The three lowest [3,1]D levels of four electrons on a many-valley donor of charge 10, by Lehmann's method

In an isotropic effective-mass model, four electrons with spin and valley labels are bound to a fixed charge Z = 10. In the continuum and in effective hartree, H = Σᵢ(pᵢ²/2 − 10/rᵢ) + Σᵢ<ⱼ 1/rᵢⱼ. The sector [3,1]D has an orbital function of Young symmetry [3,1] (three electrons can share an orbital, but not four), L = 2 and even parity, with multiplets at E₁ ≤ E₂ ≤ …. Enclose E₁, E₂ and E₃.

Bounds and ranges are rounded outwards (lower ends down, upper ends up), with c and η rounded up. Gaps and the last table's ranges come from the printed numbers.

For a large nuclear charge Z, first-order perturbation theory gives:
order as Z → ∞ | configuration | energy | at Z = 10
1 | 1s³3d | −(14/9)Z² + 2.2078Z | −133.48
2 | 1s³4d | −(49/32)Z² + 2.0622Z | −132.50
3 | 1s³5d | −(38/25)Z² + 1.9948Z | −132.05
4 | 1s³6d | −(109/72)Z² + 1.9582Z | −131.81

Lehmann's method needs a proved count of the [3,1]D levels below some ρ. Bazley's inequality 1/r₁₂ ≥ P(P r₁₂ P)⁻¹P gives solvable Hamiltonians below H, where P projects on pairs from a set of hydrogenic and compact Slater-type orbitals. All omitted orbitals of each l are lowered to the first of them (marked ≥) and feel no repulsion, so the lowest state that uses one is infinitely degenerate, and caps every bound.
orbitals | states | cap (core + omitted orbitals) | E₁ ≥ | E₂ ≥ | E₃ ≥ | E₄ ≥
no repulsion | – | – | −155.556 | −153.125 | −152 | −151.389
1s, 3d–6d | 724 | [3]S + ≥7d at −137.307 | −139.056 | −137.843 | −137.307 | −137.307
1s, 3d–6d + 2 compact | 1117 | [3]S + ≥7d at −134.588 | −136.340 | −135.126 | −134.588 | −134.588
1s, 3d–8d + 2 compact | 4295 | [3]S + ≥9d at −134.185 | −136.338 | −135.125 | −134.562 | −134.257
1s, 3d–8d + 5 compact | 9939 | [3]S + ≥9d at −133.334 | −135.487 | −134.274 | −133.711 | −133.406
1s, 3d–8d + 9 compact | 26212 | [3]S + ≥9d at −133.078 | −135.226 | −134.015 | −133.454 | −133.149
1s, 3d–8d + 14 compact | 65544 | [3]S + ≥9d at −132.974 | −135.116 | −133.908 | −133.349 | −133.045

From above, 500 Gaussians exp(−Σ aᵢⱼ rᵢ·rⱼ) times (uₓ + iu_y)(vₓ + iv_y), with u and v linear in the rᵢ, projected on [3,1]D, give E₁ ≤ −134.77757, E₂ ≤ −133.5855 and E₃ ≤ −133.033. E₁ and E₂ are at least 0.86 apart; E₂ and E₃ are at least 0.23 apart; E₃ and E₄ aren't yet separated. So exactly two levels lie below ρ = −133.349, and this method can't improve E₃ from below.

If (H − x)(H − ρ)/(H + c) is negative on a j-dimensional trial space, with H + c > 0, at least j levels lie between x and ρ. For normalized Ritz vectors ψᵢ with values Uᵢ, the inverse is needed only on Rᵢ = (H − Uᵢ)ψᵢ, and only from above (Goerisch). Split H into kinetic and potential energy, T + V. In this sector H ≥ −135.116, so a dilation gives 0.9T + V ≥ −135.116/0.9. Hence H + c ≥ 0.1(T + 40) for c = 154.2 ≥ 0.1 × 40 + 135.116/0.9. Heat kernels then give a matrix η ≥ ⟨Rᵢ,(T + 40)⁻¹Rⱼ⟩. As (ρ + c)/0.1 ≤ 209, level i loses about 209ηᵢᵢ/(ρ − Uᵢ) while that is well below the spacings. Otherwise a higher vector's loss can drag down the levels beneath it. The proved bounds solve the whole 2×2 problem, in ball arithmetic.
25 Gaussians (5.4 s):
  U₁ = −134.657, ‖R₁‖² = 2100, η₁₁ = 0.0999, proved E₁ ≥ −152.1
  U₂ = −133.468, ‖R₂‖² = 2140, η₂₂ = 0.103, proved E₂ ≥ −143.42
70 Gaussians (28 s):
  U₁ = −134.768, ‖R₁‖² = 826, η₁₁ = 0.00878, proved E₁ ≥ −139.44
  U₂ = −133.575, ‖R₂‖² = 825, η₂₂ = 0.00884, proved E₂ ≥ −135.94
200 Gaussians (220 s):
  U₁ = −134.7770, ‖R₁‖² = 254, loss ≈ 209 × 5.80×10⁻⁴/1.43 = 0.085, proved E₁ ≥ −134.8658
  U₂ = −133.584, ‖R₂‖² = 250, loss ≈ 209 × 6.06×10⁻⁴/0.235 = 0.54, proved E₂ ≥ −134.102
500 Gaussians (1400 s):
  U₁ = −134.77757, ‖R₁‖² = 63.7, loss ≈ 209 × 3.74×10⁻⁵/1.43 = 0.0055, proved E₁ ≥ −134.78304
  U₂ = −133.5855, ‖R₂‖² = 70.5, loss ≈ 209 × 4.11×10⁻⁵/0.237 = 0.036, proved E₂ ≥ −133.6217

Lower bounds with 500 Gaussians, and gaps relative to binding energies of about 2.72 and 1.53:
method | E₁ | E₂
comparison Hamiltonian | −135.116 (12%) | −133.908 (21%)
Lehmann without the weight 1/(H + c) | −432 (11000%) | −179.4 (3000%)
one vector, ρ = the next comparison level | −134.78626 (0.32%) | −133.6217 (2.4%)
one vector, ρ = the bound just proved for the level above | −134.78423 (0.24%) | −133.6217 (2.4%)
both vectors together | −134.78304 (0.20%) | −133.6217 (2.4%)
For E₁, moving ρ from −133.908 to −133.349 by including the higher vector narrows the gap by a factor of 1.6.

The [3,1]D continuum starts at the lowest [3]S level of three electrons, which a separate calculation puts in [−132.0533, −132.0532]. The best enclosures follow, with each binding energy also written as 24.5/ν². The last two columns are the trial states', and uncertified.
i | Eᵢ | Eᵢ − E₁ | binding | ν | ⟨Σrᵢ⟩ | repulsion
1 | [−134.78304, −134.77757] | 0 | [2.7242, 2.7299] | [2.9957, 2.9990] | 1.98 | 19.48
2 | [−133.6217, −133.5855] | [1.155, 1.198] | [1.532, 1.569] | [3.951, 4.000] | 3.48 | 18.46
3 | [−133.349, −133.033] | [1.42, 1.76] | [0.97, 1.30] | [4.34, 5.03] | 5.41 | 17.99